Conditions for an energy difference from 2-RDM bounds: 5 electrons in 5 orbitals of the radical [C]#CN with its C2–N bond stretched to 2.65 Å

The radical C₂H₂N (SMILES [C]#CN, with its heavy atoms numbered from the left), with its C2–N bond stretched from 1.33 to 2.65 Å. Its heavy atoms lie in the xy plane. Bond lengths in Å: C1–C2 1.24. We keep 5 electrons in 5 localized ROHF/def2-SVP orbitals of the doublet, and freeze the other 16. Filled in the mean field: 1 = σ(C2–N), 2 = πz(C1–C2). Half filled: 3 = π(C1–C2). Empty: 4 = σ*(C2–N), 5 = πz*(C1–C2).

H = Σ h_pq E_pq + ½ Σ (pq|rs)(E_pq E_rs − δ_qr E_ps), where E_pq = a_p†a_q + b_p†b_q, and a and b annihilate up and down electrons. Our bounds are for this finite model, defined by these rounded integrals, with h_pq = h_qp, (pq|rs) = (qp|rs) = (rs|pq) and all others zero. All energies are in millihartree.
h11 = −1909, h22 = −1973, h33 = −2001, h44 = −1522, h55 = −1605, h13 = −27, h14 = −374, h25 = 206, h34 = 21
(11|11) = 461, (11|22) = 334, (11|33) = 347, (11|44) = 431, (11|55) = 333, (22|22) = 484, (22|33) = 446, (22|44) = 273, (22|55) = 481, (33|33) = 493, (33|44) = 282, (33|55) = 447, (44|44) = 523, (44|55) = 274, (55|55) = 514
(12|12) = 24, (13|13) = 30, (14|14) = 164, (15|15) = 29, (23|23) = 20, (24|24) = 9, (25|25) = 134, (34|34) = 11, (35|35) = 15, (45|45) = 12
(11|13) = 14, (11|14) = 64, (11|25) = −95, (11|34) = 7, (22|13) = 2, (22|14) = 108, (22|25) = −15, (22|34) = −11, (33|13) = 11, (33|14) = 114, (33|25) = −28, (33|34) = −10, (44|13) = 2, (44|14) = −63, (44|25) = −63, (44|34) = 11, (55|13) = 3, (55|14) = 111, (55|25) = 16, (55|34) = −7
(12|15) = −25, (12|23) = 2, (12|24) = 13, (12|35) = −6, (12|45) = −15, (13|14) = 13, (13|25) = −18, (13|34) = 14, (14|25) = −45, (14|34) = −7, (15|23) = −5, (15|24) = −14, (15|35) = 5, (15|45) = 17, (23|35) = −4, (23|45) = −1, (24|35) = −2, (24|45) = −9, (25|34) = −2, (35|45) = 3

Let Δ be the energy of the lowest triplet with 4 electrons less that of the lowest doublet with 5, which is an ionization energy within these orbitals. The difference of two lower bounds only estimates Δ. A rigorous window takes each lower bound against the other state's upper bound, so its width is the sum of the two gaps. Which conditions narrow it? The variational 2-RDM (two-electron reduced density matrix) lower bound, or bootstrap, is a semidefinite program. Its unknowns are the one- and two-body moments (expectation values), and it minimizes ⟨H⟩ under conditions that the true state meets. The moments that it finds, the minimizer, need not be those of any state. They can be taken real, and averaged over spin rotations and the changes of orbitals' signs that leave H unchanged. For an open shell, averaging over rotations makes the program smaller but the bound weaker. We start with the sum rules ⟨N⟩ = 5, ⟨E_pq N⟩ = 5⟨E_pq⟩ and ⟨S²⟩ = ¾ for the doublet, or ⟨N⟩ = 4, ⟨E_pq N⟩ = 4⟨E_pq⟩ and ⟨S²⟩ = 2 for the triplet, and with ⟨O†O⟩ ≥ 0 for every O that removes two electrons (the P condition), adds two (Q) or moves one (G). At each step we try further conditions, going on to larger ones, up to a limit, if none gains much. We shortlist them by their results, and from that list keep for both states the cheapest that narrows the window at least three quarters as much as the best. Where a cost differs between the states we give the larger.

For orbital 1, say, α1 = a1†a1, β1 = b1†b1, α1′ = 1 − α1, n1 = E11, m1 = 2 − n1, q1 = n1 − 1, S1 is its spin, and z1, s1 and d1 project on zero, single and double occupation. Numbers are computed in floating point unless they are called proved. Proved bounds are rounded outwards. Unproved energies and gains can be off by 1 in their last digit, as we round them so that they add up. Working uses the printed numbers, an expectation value given without working uses the unrounded moments, and a 0 may be a small number rounded.

The upper bounds come from trial states. Their main configurations are given as the number of electrons in each orbital, with their weights rounded down.
With 5 electrons, the lowest doublet eigenvector is at −6086.238, with 22100 80.8%, 02120 9.3%, 12110 5.4%, 20102 2.2%, 11111 1.1%, 00122 0.29%.
With 4 electrons, the lowest triplet eigenvector is at −5662.748, with 21100 89.9%, 11110 5.5%, 01120 2.2%, 11200 0.71%, 10111 0.49%, 10201 0.24%.
They put Δ at 423.490.

Step 1. P, Q and G leave gaps of 10.190 and 8.538. So the difference of the two lower bounds has an error of +1.652, and the window on Δ has width 18.728.

We look at the doublet. We show a few of the moments, rounded, in units of 10⁻⁴. We mostly pick ones that differ a lot from the trial state's, or that a test below depends on.
moment | meaning | trial state | minimizer
d5 | πz*(C1–C2) doubly occupied | 276 | 361
m2 | holes in πz(C1–C2) | 686 | 1080
q3 | excess electrons in π(C1–C2) | 13 | 227
S2·S3 | spin correlation of πz(C1–C2) and π(C1–C2) | −9 | 162
S4·S5 | spin correlation of σ*(C2–N) and πz*(C1–C2) | −82 | −135
E41 | an electron from σ(C2–N) to σ*(C2–N) | −1225 | −1195
E41² | a pair from σ(C2–N) to σ*(C2–N) | −5683 | −5975
Against the trial state, the minimizer changes the terms of H that move no electrons by +11.62. Among the others, it saves most on moving a pair from σ(C2–N) to σ*(C2–N) (−4.79), then an electron from σ(C2–N) to σ*(C2–N) (−4.77), then two electrons from σ(C2–N) and πz(C1–C2) to σ*(C2–N) and πz*(C1–C2) (−4.60).

To find the numbered tests, we scan thousands of simple inequalities at the minimizer, and pick a few that it breaks, favouring short ones with a large estimated gain.

(1) The spin of σ*(C2–N) can couple to πz*(C1–C2) only while that holds one electron, and S4·S5 is −¾ in a singlet and ¼ in a triplet. So S4·S5 ≥ −¾ s5.
⟨¾ s5 + S4·S5⟩ = ¾(82) + (−135) = −73.5, which is impossible. The trial state gives 21.3.

(2) W = 3 S4·S5 − S3·S5 vanishes unless πz*(C1–C2) has an unpaired electron. If only orbital 4 has one too, W ≥ −9/4, and if only 3 has, W ≥ −¼. If both have, W is ½ in the quartet and −½ ± ½√13 in the doublets. So, rounding down, W ≥ −(19/8) s5.
⟨(19/8) s5 + 3 S4·S5 − S3·S5⟩ = (19/8)(82) + 3(−135) − 126 ≈ −336, which is impossible. The trial state gives 69.

We look at the triplet.
moment | meaning | trial state | minimizer
m1 | holes in σ(C2–N) | 1282 | 1938
n4 | electrons in σ*(C2–N) | 1112 | 1158
q2 | excess electrons in πz(C1–C2) | −76 | 429
m1n4 | holes in σ(C2–N) times electrons in σ*(C2–N) | 1604 | 2052
E52² | a pair from πz(C1–C2) to πz*(C1–C2) | 0 | −463
Against the trial state, the minimizer changes the terms of H that move no electrons by +7.74. Among the others, it saves most on moving a pair from πz(C1–C2) to πz*(C1–C2) (−6.21), then a pair from σ(C2–N) to σ*(C2–N) (−5.85), then two electrons from σ(C2–N) and πz(C1–C2) to σ*(C2–N) and πz*(C1–C2) (−4.63).

(3) X = m1 − n4, or 2 less the electrons in σ(C2–N) and σ*(C2–N), takes integer values, so X² ≥ X.
⟨X⟩ = ⟨m1 − n4⟩ = 1938 − 1158 = 780
⟨X²⟩ = ⟨m1 + n4 + 2 z1 + 2 d4 − 2 m1n4⟩ = 1938 + 1158 + 2(338) + 2(310) − 2(2052) = 288
⟨½X(X − 1)⟩ = ½(288) − ½(780) = −246, which is impossible. The trial state gives 42.

Erdahl's T1 condition is ⟨O†O + OO†⟩ ≥ 0 for any sum O of products of three annihilators. The three-body terms cancel. T2 is like T1, but for products of a creator followed by two annihilators. Braces limit O to some orbitals. Three sets in braces give the orbitals for each of O's three factors. Doublet or quartet limits O to that spin. We can ask that a few orbitals have a positive reduced density matrix, with only the electron numbers and spins that the other orbitals can complete. Its higher moments are new unknowns, shared with any other condition on those orbitals.
A condition's cost is its number of Lagrange multipliers: one for an equation or inequality, and r(r + 1)/2 for each spin block with r rows, which makes 1000 for P, Q and G. Its gain is the rise in the bound when we add it and solve again.
To search for good orbitals for a type of condition, we estimate the gains of many choices for one state, solve with up to three of the most promising, and list the best for that state. Other candidates may just take the orbitals of a numbered test. In all we solve with 17 conditions, and list 10.
condition | cost | doublet's gain | triplet's gain | error | width
(3) for every choice of orbitals | 10 | 0.091 | 1.707 | +3.268 | 16.930
density matrix of {4,5} | 15 | 0.573 | 0.039 | +1.118 | 18.116
density matrix of {1,4} | 15 | 0.056 | 1.706 | +3.302 | 16.966
(1) for every choice of orbitals | 20 | 0.608 | 0.003 | +1.047 | 18.117
T1 on {1,3,4} | 37 | 2.573 | 2.364 | +1.443 | 13.791
T1 on {1,3}{2,5}{2,5} | 39 | 0.940 | 0.492 | +1.204 | 17.296
quartet T2 on {1,3,4} | 45 | 0.992 | 0.033 | +0.693 | 17.703
doublet T2 on {1,3,4}†{2,5}{2,5} | 78 | 0.676 | 0.258 | +1.234 | 17.794
density matrix of {3,4,5} | 103 | 1.028 | 0.294 | +0.918 | 17.406
density matrix of {1,3,4} | 103 | 2.768 | 3.967 | +2.851 | 11.993
We keep the density matrix of {1,3,4}, and the gaps become 7.422 and 4.571. The window is narrower, but the two errors cancel less well than before.

Step 2. The doublet has the larger gap.
moment | meaning | trial state | minimizer
d5 | πz*(C1–C2) doubly occupied | 276 | 373
m2n5 | holes in πz(C1–C2) times electrons in πz*(C1–C2) | 1234 | 1618
S2·S3 | spin correlation of πz(C1–C2) and π(C1–C2) | −9 | 178
S3·S5 | spin correlation of π(C1–C2) and πz*(C1–C2) | 12 | 171
E52² | a pair from πz(C1–C2) to πz*(C1–C2) | −3242 | −3584

The negative eigenvalues of the whole T1 matrix, over spin orbitals, add up to −1781 in those units, with most weight on products of the orbitals 235 (31%), 125 (25%), 134 (7%) and 245 (7%). Those of T2 add up to −7159, led by 4†25 (8%), 5†15 (8%), 5†35 (7%) and 5†25 (7%).

(4) W = S4·S5 − S3·S5 vanishes unless πz*(C1–C2) has an unpaired electron. If only orbital 4 has one too, W ≥ −¾, and if only 3 has, W ≥ −¼. If both have, W is 0 in the quartet and ±½√3 in the doublets. So, rounding down, W ≥ −⅞ s5.
⟨⅞ s5 + S4·S5 − S3·S5⟩ = ⅞(75) + (−128) − 171 ≈ −233, which is impossible. The trial state gives 26.3.

(5) X = β3 + α5 − α2′ takes integer values, so X(X − 1) ≥ 0.
⟨½X(X − 1)⟩ = ⟨α2′ − α2′β3 − α2′α5 + β3α5⟩ = 509 − 360 − 406 + 145 = −112, which is impossible. The trial state gives 36. Mixing in 112/148 ≈ 76% of the trial state would repair it, so alone it can close at most that much of the gap.

T2′ extends T2 by letting each of its two squares add its own single annihilators, on any of the same orbitals, to O.
We solve with 22 conditions, and list 11.
condition | cost | doublet's gain | triplet's gain | error | width
(5) alone | 1 | 1.025 | 0.000 | +1.826 | 10.968
(4) alone | 1 | 0.624 | 0.009 | +2.236 | 11.360
(5) for every choice of orbitals | 30 | 1.122 | 0.000 | +1.729 | 10.871
doublet T2 on {2,5}†{3}{2,5} | 36 | 0.615 | 0.118 | +2.354 | 11.260
T1 on {2,5}{2,5}{3,4} | 39 | 1.502 | 0.163 | +1.512 | 10.328
T2′ on {4,5} | 81 | 0.515 | 0.000 | +2.336 | 11.478
T2 on {5}†{3,5}{2,4,5} | 81 | 0.829 | 0.030 | +2.052 | 11.134
T2 on {2,5}†{5}{1,3,4} | 99 | 1.385 | 0.288 | +1.754 | 10.320
density matrix of {2,3,5} | 103 | 1.509 | 0.883 | +2.225 | 9.601
quartet T2 on {3,4,5}†{1,4,5}{2,4,5} | 171 | 1.949 | 0.084 | +0.986 | 9.960
T1 on {1,2,3,5} | 220 | 1.692 | 0.440 | +1.599 | 9.861
We keep the density matrix of {2,3,5}, and the gaps become 5.913 and 3.688.

Step 3. The doublet has the larger gap.
moment | meaning | trial state | minimizer
d5 | πz*(C1–C2) doubly occupied | 276 | 352
q3 | excess electrons in π(C1–C2) | 13 | 243
s3 | π(C1–C2) singly occupied | 9970 | 9744
S2·S5 | spin correlation of πz(C1–C2) and πz*(C1–C2) | 4 | −7
E52² | a pair from πz(C1–C2) to πz*(C1–C2) | −3242 | −3476

(6) The spin of πz*(C1–C2) can't pair fully with πz(C1–C2) and σ*(C2–N) at once. They have spin j ≤ 1, and its product with a spin ½ is at least −(j + 1)/2. So S5·(S2 + S4) ≥ −s5.
⟨s5 + S2·S5 + S4·S5⟩ = 66 + (−7) + (−92) = −33, which is impossible. The trial state gives 60.

(7) This tests the amplitude for moving two electrons from πz(C1–C2) and σ*(C2–N) to σ(C2–N) and πz*(C1–C2) with the T2 operators u = b5†b1a5, v = b5†b2a4 and w = a2†a1a5, writing (u,v) for ⟨u†v + vu†⟩.
(u,u) = ⟨β1α5β5′ + β1′α5′β5⟩ = ⟨α5 − β1′α5 + β1′β5 − α5β5⟩ = 385 − 168 + 136 − 352 = 1
(v,v) = ⟨β2α4β5′ + β2′α4′β5⟩ = ⟨α4 − β2′α4 + β2′β5 − α4β5⟩ = 1360 − 199 + 379 − 177 = 1363
(w,w) = ⟨α1α2′α5 + α1′α2α5′⟩ = ⟨α1′ − α1′α2′ − α1′α5 + α2′α5⟩ = 1367 − 156 − 136 + 379 = 1454
(u,v) = ⟨a5†b1†b2a4⟩ = 309
(u,w) = ⟨a1†b5†b1a2⟩ = 119
(v,w) = 0
For O = 9u − 2v − w, (O,O) = 81(1) + 4(1363) + 1454 − 36(309) − 18(119) + 4(0) = −6279, which is impossible. The trial state gives 2015.

We solve with 21 conditions, and list 11.
condition | cost | doublet's gain | triplet's gain | error | width
quartet T2 on {3,4,5} | 45 | 0.272 | 0.000 | +1.953 | 9.329
doublet T2 on {2,4,5}†{5}{1,2} | 78 | 0.669 | 0.000 | +1.556 | 8.932
T2 on {2,4,5}†{5}{1,2} | 99 | 1.006 | 0.000 | +1.219 | 8.595
density matrix of {1,4,5} | 103 | 0.774 | 0.149 | +1.600 | 8.678
density matrix of {2,4,5} | 103 | 0.749 | 0.499 | +1.975 | 8.353
T1 on {1,2,4}{1,2,4}{2,4,5} | 163 | 1.384 | 1.302 | +2.143 | 6.915
T2 on {2,5}†{1,2}{4,5} | 172 | 1.030 | 0.009 | +1.204 | 8.562
quartet T2 on {1,2,4,5} | 300 | 1.111 | 0.117 | +1.231 | 8.373
density matrices of {1,2,5}, {1,4,5}, {2,4,5} and {3,4,5} | 412 | 1.991 | 1.186 | +1.420 | 6.424
T2′ on {1,2,4,5}†{5}{1,2,4,5} | 744 | 1.894 | 0.096 | +0.427 | 7.611
all of T1 | 875 | 2.973 | 2.561 | +1.813 | 4.067
We keep all of T1, and the gaps become 2.940 and 1.127.

Step 4. The doublet has the larger gap.
moment | meaning | trial state | minimizer
d5 | πz*(C1–C2) doubly occupied | 276 | 312
q3 | excess electrons in π(C1–C2) | 13 | 459
s3 | π(C1–C2) singly occupied | 9970 | 9522
S4·S5 | spin correlation of σ*(C2–N) and πz*(C1–C2) | −82 | −108
E41E52 | electrons from σ(C2–N) to σ*(C2–N) and from πz(C1–C2) to πz*(C1–C2) | 847 | 1089

(8) The spin of πz*(C1–C2) can't pair fully with σ(C2–N) and σ*(C2–N) at once. They have spin j ≤ 1. So S5·(S1 + S4) ≥ −s5.
⟨s5 + S1·S5 + S4·S5⟩ = 48 + (−8) + (−108) = −68, which is impossible. The trial state gives 51.

(9) This tests the amplitude for moving two electrons from πz(C1–C2) and σ*(C2–N) to σ(C2–N) and πz*(C1–C2) with the T2 operators u = b5†a2a5 and v = b4†a1a5.
(u,u) = ⟨α2α5β5′ + α2′α5′β5⟩ = ⟨α5 − α2′α5 + α2′β5 − α5β5⟩ = 336 − 332 + 329 − 312 = 21
(v,v) = ⟨α1β4′α5 + α1′β4α5′⟩ = ⟨α5 + α1′β4 − α1′α5 − β4α5⟩ = 336 + 1145 − 91 − 124 = 1266
(u,v) = ⟨−a1†b5†b4a2⟩ = −310
For O = 5u + v, (O,O) = 25(21) + 1266 + 10(−310) = −1309, which is impossible. The trial state gives 375.

We solve with 12 conditions, and list 7.
condition | cost | doublet's gain | triplet's gain | error | width
(8) for every choice of orbitals | 30 | 0.140 | 0.000 | +1.673 | 3.927
density matrix of {1,4,5} | 103 | 0.284 | 0.011 | +1.540 | 3.772
(9) for every choice of orbitals | 120 | 0.421 | 0.000 | +1.392 | 3.646
doublet T2 on {2,5}†{1,4}{2,5} | 136 | 0.631 | 0.000 | +1.182 | 3.436
T2 on {2,5}†{2,5}{1,3,4} | 378 | 1.072 | 0.012 | +0.753 | 2.983
T2 on {1,4,5}†{2,5}{1,2,4} | 681 | 0.714 | 0.039 | +1.138 | 3.314
density matrix of {1,2,4,5} | 750 | 1.668 | 0.891 | +1.036 | 1.508
We keep the density matrix of {1,2,4,5}, and the gaps become 1.272 and 0.236.

For comparison, P, Q and G would leave 3.878 and 1.585 with all of T1 at a cost of 875, or 0.310 and 0.356 with all of T2′ at a cost of 10455.

For the member of the multiplet with Sz = S, which S₊ annihilates, instead of the average over rotations, P, Q and G alone would cost 2795 and leave an energy gap of 4.771 for the doublet and 0.183 for the triplet.

For the conditions that we kept, the Lagrange multipliers write H as a constant plus terms with nonnegative expectation values (a sum-of-squares certificate, too long to print). Rounding them and the trial states, checking in exact arithmetic and rounding the result outwards proves −6087.510 ≤ E(doublet) ≤ −6086.237 and −5662.984 ≤ E(triplet) ≤ −5662.747.
So 423.253 ≤ Δ ≤ 424.763.